Covering a molecule with small reduced density matrices: 8 electrons in 7 orbitals of NiH(CN)₃²⁻ with its Ni–C3, Ni–C5 and Ni–C7 bonds stretched to 2.10 Å

NiH(CN)₃²⁻, square planar at the metal, with its Ni–C3, Ni–C5 and Ni–C7 bonds stretched from 1.84 to 2.10 Å. It lies in the yz plane. Bond lengths in Å: Ni–H 1.52; C5–N6 1.17. We keep 8 electrons in 7 localized RHF/6-31G orbitals, and freeze the other 62. Filled in the mean field: 1 = sp(C5), 2 = sp(C7), 3 = σ(Ni–H), 4 = πz(C5–N6). Empty: 5 = d(Ni), 6 = σ*(Ni–H), 7 = π*(C5–N6).

H = Σ h_pq E_pq + ½ Σ (pq|rs)(E_pq E_rs − δ_qr E_ps), where E_pq = a_p†a_q + b_p†b_q, and a and b annihilate up and down electrons. Our bounds are for this finite model, defined by these rounded integrals, with h_pq = h_qp, (pq|rs) = (qp|rs) = (rs|pq) and all others zero. Repulsion integrals under 6 were replaced by their mean field. All energies are in millihartree.
h11 = −2418, h22 = −1941, h33 = −1971, h44 = −1954, h55 = −1761, h66 = −1292, h77 = −1735, h12 = −15, h13 = −43, h14 = −22, h15 = −54, h16 = 104, h17 = −34, h23 = −43, h24 = 1, h25 = 57, h26 = 52, h34 = −28, h35 = −63, h36 = 20, h37 = −12, h47 = −239, h56 = −107, h57 = 3, h67 = −12
(11|11) = 616, (11|22) = 170, (11|33) = 246, (11|44) = 372, (11|55) = 345, (11|66) = 269, (11|77) = 453, (22|22) = 616, (22|33) = 246, (22|44) = 121, (22|55) = 345, (22|66) = 269, (22|77) = 132, (33|33) = 541, (33|44) = 169, (33|55) = 352, (33|66) = 340, (33|77) = 190, (44|44) = 517, (44|55) = 201, (44|66) = 178, (44|77) = 510, (55|55) = 729, (55|66) = 398, (55|77) = 234, (66|66) = 329, (66|77) = 201, (77|77) = 547
(14|14) = 25, (15|15) = 39, (16|16) = 13, (17|17) = 55, (25|25) = 39, (26|26) = 13, (35|35) = 32, (36|36) = 61, (47|47) = 150, (56|56) = 56
(11|15) = 69, (11|16) = −52, (11|25) = −27, (11|34) = 6, (11|35) = 17, (11|36) = 16, (11|37) = 13, (11|47) = 117, (22|15) = −27, (22|25) = 69, (22|26) = −52, (22|35) = 17, (22|36) = 16, (22|37) = −7, (22|47) = 17, (33|14) = 11, (33|15) = −23, (33|17) = 17, (33|25) = −23, (33|35) = −6, (33|36) = −84, (33|37) = −27, (33|47) = 30, (33|56) = 55, (33|67) = 16, (44|15) = 47, (44|16) = −26, (44|25) = −12, (44|37) = 17, (44|47) = −55, (44|56) = −8, (55|12) = 14, (55|13) = −14, (55|15) = −73, (55|16) = −20, (55|23) = −14, (55|25) = −73, (55|26) = −20, (55|35) = 111, (55|36) = 61, (55|47) = 47, (55|56) = 143, (66|15) = −26, (66|25) = −26, (66|35) = 30, (66|36) = −8, (66|37) = −10, (66|47) = 34, (66|56) = 54, (77|15) = 62, (77|16) = −38, (77|25) = −15, (77|37) = 17, (77|56) = −10
(14|17) = 36, (14|45) = 6, (14|57) = 10, (15|16) = −15, (15|25) = 11, (15|35) = −18, (15|36) = −9, (15|47) = 22, (15|56) = −29, (16|47) = −16, (17|45) = 9, (17|57) = 15, (17|67) = −7, (25|26) = −15, (25|35) = −18, (25|36) = −9, (25|56) = −29, (34|47) = 7, (35|36) = 28, (35|56) = 33, (36|37) = 10, (36|56) = 9, (36|67) = −7

We want to raise a lower bound on the energy E of the lowest singlet by treating small clusters of orbitals exactly. Which clusters should they be, and how much does it matter that they agree where they overlap? The variational 2-RDM (two-electron reduced density matrix) lower bound, or bootstrap, is a semidefinite program. Its unknowns are the one- and two-body moments (expectation values), and it minimizes ⟨H⟩ under conditions that the true state meets. The moments that it finds, the minimizer, need not be those of any state. They can be taken real, and averaged over spin rotations. We start with the sum rules ⟨N⟩ = 8, ⟨E_pq N⟩ = 8⟨E_pq⟩ and ⟨S²⟩ = 0, and with ⟨O†O⟩ ≥ 0 for every O that removes two electrons (the P condition), adds two (Q) or moves one (G). At each step we try several further conditions, and keep the cheapest that gains at least two thirds as much as the best.

For orbital 1, say, α1 = a1†a1, β1 = b1†b1, α1′ = 1 − α1, n1 = E11, m1 = 2 − n1, and d1 projects on double occupation. A configuration lists the number of electrons in each orbital. The upper bound comes from a truncated configuration-interaction (CI) trial state, here multireference CISD (up to two electrons moved from 2222000, 2220002 or 2202020), at −9072.142. Its main configurations, with their weights rounded down, are 2222000 95.7%, 2220002 2.7%, 2202020 0.22%, 2212100 0.14%, 0222002 0.14%, 2202110 0.13%. We build several such states with the help of full CI, which is affordable here, and pick one with a small error. Full CI also guides the search, by showing how much is left to gain. Numbers are computed in floating point unless they are called proved. Proved bounds are rounded outwards. Unproved energies and gains can be off by 1 in their last digit, as we round them so that they add up. Working uses the printed numbers, an expectation value given without working uses the unrounded moments, and a 0 may be a small number rounded.

Step 1. P, Q and G give −9075.377, which leaves a gap of 3.235. We show a few of the moments, rounded, in units of 10⁻⁴. We mostly pick ones that differ a lot from the trial state's, or that a test below depends on.
moment | meaning | trial state | minimizer
m1m4 | holes in sp(C5) times holes in πz(C5–N6) | 21 | 82
m1n5 | holes in sp(C5) times electrons in d(Ni) | 75 | 205
m1n7 | holes in sp(C5) times electrons in π*(C5–N6) | 80 | 175
m3n7 | holes in σ(Ni–H) times electrons in π*(C5–N6) | 10 | 124
m4n7 | holes in πz(C5–N6) times electrons in π*(C5–N6) | 1131 | 1168
n5n7 | electrons in d(Ni) times electrons in π*(C5–N6) | 21 | 153
E71² | a pair from sp(C5) to π*(C5–N6) | −756 | −995
Against the trial state, the minimizer changes the terms of H that move no electrons by +4.80. Among the others, it saves most on moving a pair from sp(C5) to π*(C5–N6) (−1.32), then two electrons from sp(C5) and πz(C5–N6) to d(Ni) and π*(C5–N6) (−0.78), then a pair from sp(C5) to d(Ni) (−0.74).
With K = n5 + n6 + n7 electrons excited, ⟨K(K − 1)⟩/⟨K⟩ would be 1 for double excitations alone. It is 0.99 in the trial state and 1.57 in the minimizer, whose excitations come in larger bunches.

Erdahl's T1 condition is ⟨O†O + OO†⟩ ≥ 0 for any sum O of products of three annihilators. The three-body terms cancel. T2 is like T1, but for products of a creator followed by two annihilators. The negative eigenvalues of the whole T1 matrix, over spin orbitals, add up to −795 in those units, with most weight on products of the orbitals 157 (11%), 147 (10%), 356 (7%) and 155 (6%). Those of T2 add up to −4370, led by 4†15 (5%), 5†47 (3%), 7†47 (3%) and 7†15 (2%).

To find the numbered tests, we scan thousands of simple inequalities at the minimizer, and pick a few that it breaks, favouring short ones with a large estimated gain.

(1) X = α1′ + α4′ − α7 takes integer values, so X(X − 1) ≥ 0.
⟨½X(X − 1)⟩ = ⟨α7 + α1′α4′ − α1′α7 − α4′α7⟩ = 313 + 16 − 43 − 295 = −9, which is impossible. The trial state gives 0.8.

(2) This tests the amplitude for moving a pair from sp(C5) to πz(C5–N6) with the T2 operators u = b4†a1a5, v = b1†a4a5 and w = b4†a1a6, writing (u,v) for ⟨u†v + vu†⟩.
(u,u) = ⟨α1β4′α5 + α1′β4α5′⟩ = ⟨α1′ − α1′β4′ − α1′α5 + β4′α5⟩ = 63 − 25 − 53 + 16 = 1
(v,v) = ⟨β1′α4α5 + β1α4′α5′⟩ = ⟨α4′ − β1′α4′ + β1′α5 − α4′α5⟩ = 298 − 25 + 50 − 19 = 304
(w,w) = ⟨α1β4′α6 + α1′β4α6′⟩ = ⟨α1′ − α1′β4′ − α1′α6 + β4′α6⟩ = 63 − 25 − 16 + 19 = 41
(u,v) = ⟨−a4†b4†b1a1⟩ = −77
(u,w) = ⟨−a6†a5α1′ + a6†a5β4′⟩ = −(−9) + 1 = 10
(v,w) = 0
For O = 4u + v − w, (O,O) = 16(1) + 304 + 41 + 8(−77) − 8(10) − 2(0) = −335, which is impossible. The trial state gives 73.

We can ask that a few orbitals have a positive reduced density matrix, with only the electron numbers and spins that the other orbitals can complete. Its higher moments are new unknowns, shared with any other condition on those orbitals.
A condition's cost is its number of Lagrange multipliers: one for an equation or inequality, and r(r + 1)/2 for each spin block with r rows, which makes 3724 for P, Q and G. Its least eigenvalue is that of its matrix at the current minimizer, in the moments' units, with a row for each distinct product of operators. Its gain is the rise in the bound when we add it and solve again. A density matrix has a row for each allowed state. Higher moments are chosen to make the least eigenvalue as large as possible, even where kept conditions share them.
We rank the small sets of orbitals by an estimate of their gain, and try the leading ones and a few others. Once we have kept two sets of four orbitals, we rank only sets of three, and try a set of four only if a test points to it or it was a runner-up in the last step.
condition | cost | least eigenvalue | gain
density matrix of {1,4,5} | 105 | −1.9 | 0.317
density matrix of {1,4,7} | 105 | −1.4 | 0.679
density matrix of {2,3,7} | 105 | 0.07 | 0.000
density matrix of {4,5,7} | 105 | −1.3 | 0.148
density matrix of {1,2,4,7} | 902 | −0.52 | 1.142
density matrix of {1,4,5,6} | 902 | −0.82 | 0.968
density matrix of {1,4,5,7} | 902 | −1.0 | 1.255
We keep the density matrix of {1,4,5,7}, and the gap falls to 1.980.

T2′ extends T2 by letting each of its two squares add its own single annihilators, on any of the same orbitals, to O. Braces limit O to some orbitals. Doublet or quartet limits O to that spin. An independent density matrix keeps its higher moments to itself, which matters only if it has two or more orbitals in common with another. Three-positivity is ⟨O†O⟩ ≥ 0 for every O with terms of degree one and three, with the three-body moments as new unknowns.
How much of that density matrix was needed? Each of these follows from it, and is tried in its place.
condition | cost | least eigenvalue | gain | part of its gain
T1 on {1,4,5,7} | 220 | −19 | 0.740 | 59%
quartet T2 on {1,4,5,7} | 300 | −24 | 0.588 | 47%
density matrices of {1,4,5}, {1,4,7}, {1,5,7} and {4,5,7} | 420 | −2.0 | 0.993 | 79%
independent density matrices of {1,4,5}, {1,4,7}, {1,5,7} and {4,5,7} | 420 | – | 0.895 | 71%
T2′ on {1,4,5,7} | 2928 | −51 | 1.038 | 83%
T1 on {1,4,5,7} plus T2′ on {1,4,5,7} | 3148 | – | 1.044 | 83%
three-positivity on {1,4,5,7} | 5732 | −36 | 1.216 | 97%

Step 2. The unit is now 10⁻⁵.
moment | meaning | trial state | minimizer
d6 | σ*(Ni–H) doubly occupied | 242 | 345
m1n6 | holes in sp(C5) times electrons in σ*(Ni–H) | 114 | 726
m3n7 | holes in σ(Ni–H) times electrons in π*(C5–N6) | 102 | 835
n6n7 | electrons in σ*(Ni–H) times electrons in π*(C5–N6) | 93 | 870
E63² | a pair from σ(Ni–H) to σ*(Ni–H) | −9588 | −10718
⟨K(K − 1)⟩/⟨K⟩ is 1.32, against 0.99 in the trial state.

(3) This tests the amplitude for moving an electron from d(Ni) to σ*(Ni–H) with the T2 operators u = b6†a5a6, v = b1†a1a6 and w = b5†a5a6.
(u,u) = ⟨α5α6β6′ + α5′α6′β6⟩ = ⟨β6 + α5α6 − α5β6 − α6β6⟩ = 441 + 92 − 168 − 345 = 20
(v,v) = ⟨α1β1′α6 + α1′β1α6′⟩ = ⟨α1′ − α1′β1′ − α1′α6 + β1′α6⟩ = 510 − 328 − 180 + 183 = 185
(w,w) = ⟨α5β5′α6 + α5′β5α6′⟩ = ⟨β5 − α5β5 + α5α6 − β5α6⟩ = 791 − 481 + 92 − 168 = 234
(u,v) = ⟨−a1†b6†b1a5⟩ = 63
(u,w) = ⟨b6†b5 − b6†b5α5 − b6†b5α6⟩ = 188 − 40 − 91 = 57
(v,w) = ⟨−a1†b5†b1a5⟩ = −74
For O = 6u − 3v − 2w, (O,O) = 36(20) + 9(185) + 4(234) − 36(63) − 24(57) + 12(−74) = −1203, which is impossible. The trial state gives 1868.

(4) X = α1′ + α3′ − α6 takes integer values, so X(X − 1) ≥ 0.
⟨½X(X − 1)⟩ = ⟨α6 + α1′α3′ − α1′α6 − α3′α6⟩ = 441 + 123 − 180 − 407 = −23, which is impossible. The trial state gives 15.4.

condition | cost | least eigenvalue | gain if independent | gain
density matrix of {1,2,4} | 105 | −6.2 | 0.100 | 0.107
density matrix of {1,3,6} | 105 | −5.4 | – | 0.077
density matrix of {1,5,6} | 105 | −7.5 | 0.094 | 0.201
density matrix of {2,4,7} | 105 | 0.35 | 0.000 | 0.000
density matrix of {3,5,6} | 105 | −4.5 | – | 0.171
density matrix of {1,2,4,7} | 902 | −2.3 | 0.223 | 0.238
density matrix of {1,3,5,6} | 902 | −3.7 | 0.549 | 0.651
density matrix of {2,3,5,6} | 902 | −2.6 | – | 0.389
We keep the density matrix of {1,3,5,6}, and the gap falls to 1.329.

Step 3. The unit is now 10⁻⁴.
moment | meaning | trial state | minimizer
m3m4 | holes in σ(Ni–H) times holes in πz(C5–N6) | 7 | 64
m3n7 | holes in σ(Ni–H) times electrons in π*(C5–N6) | 10 | 88
n6n7 | electrons in σ*(Ni–H) times electrons in π*(C5–N6) | 9 | 86
E61E74 | electrons from sp(C5) to σ*(Ni–H) and from πz(C5–N6) to π*(C5–N6) | 378 | 519
E63E73 | electrons from σ(Ni–H) to σ*(Ni–H) and from σ(Ni–H) to π*(C5–N6) | −152 | −304
⟨K(K − 1)⟩/⟨K⟩ is 1.27, against 0.99 in the trial state.

The negative eigenvalues of T1 add up to −309, led by 256 (11%), 157 (10%), 257 (8%) and 346 (6%). Those of T2 add up to −1689, led by 7†47 (3%), 7†36 (3%), 2†17 (2%) and 1†25 (2%).

condition | cost | least eigenvalue | gain if independent | gain
density matrix of {1,2,4} | 105 | −0.47 | 0.067 | 0.073
density matrix of {1,2,7} | 105 | −0.61 | 0.087 | 0.092
density matrix of {2,3,4} | 105 | 0.04 | – | 0.000
density matrix of {3,4,7} | 105 | −0.45 | 0.020 | 0.045
We keep the density matrix of {1,2,7}, and the gap falls to 1.237.

In one more step we solve with 5 conditions, but the one that we would keep narrows the gap by only 3%. We stop without it.

These three additions cost 1909. Leaving out each addition in turn would lose 1.210, 0.625 and 0.092. For comparison, P, Q and G would leave 1.640 with the density matrices of all triples at a cost of 3675, or 1.066 with all of T1 at a cost of 6958, or 0.173 with all of T2′ at a cost of 74781.

For the conditions that we kept, the Lagrange multipliers write H as a constant plus terms with nonnegative expectation values (a sum-of-squares certificate, too long to print). Rounding them and the trial state, checking in exact arithmetic and rounding the result outwards proves −9073.380 ≤ E ≤ −9072.141.
Evaluating the certificate in the trial state shows where the remaining gap is, rounded so as to add up: 0.070 in P, 0.216 in Q, 0.597 in G, 0.174 in the density matrix of {1,4,5,7}, 0.119 in the density matrix of {1,3,5,6} and 0.061 in the density matrix of {1,2,7}. Full CI gives −9072.279, so 0.137 of the gap is the trial state's own error.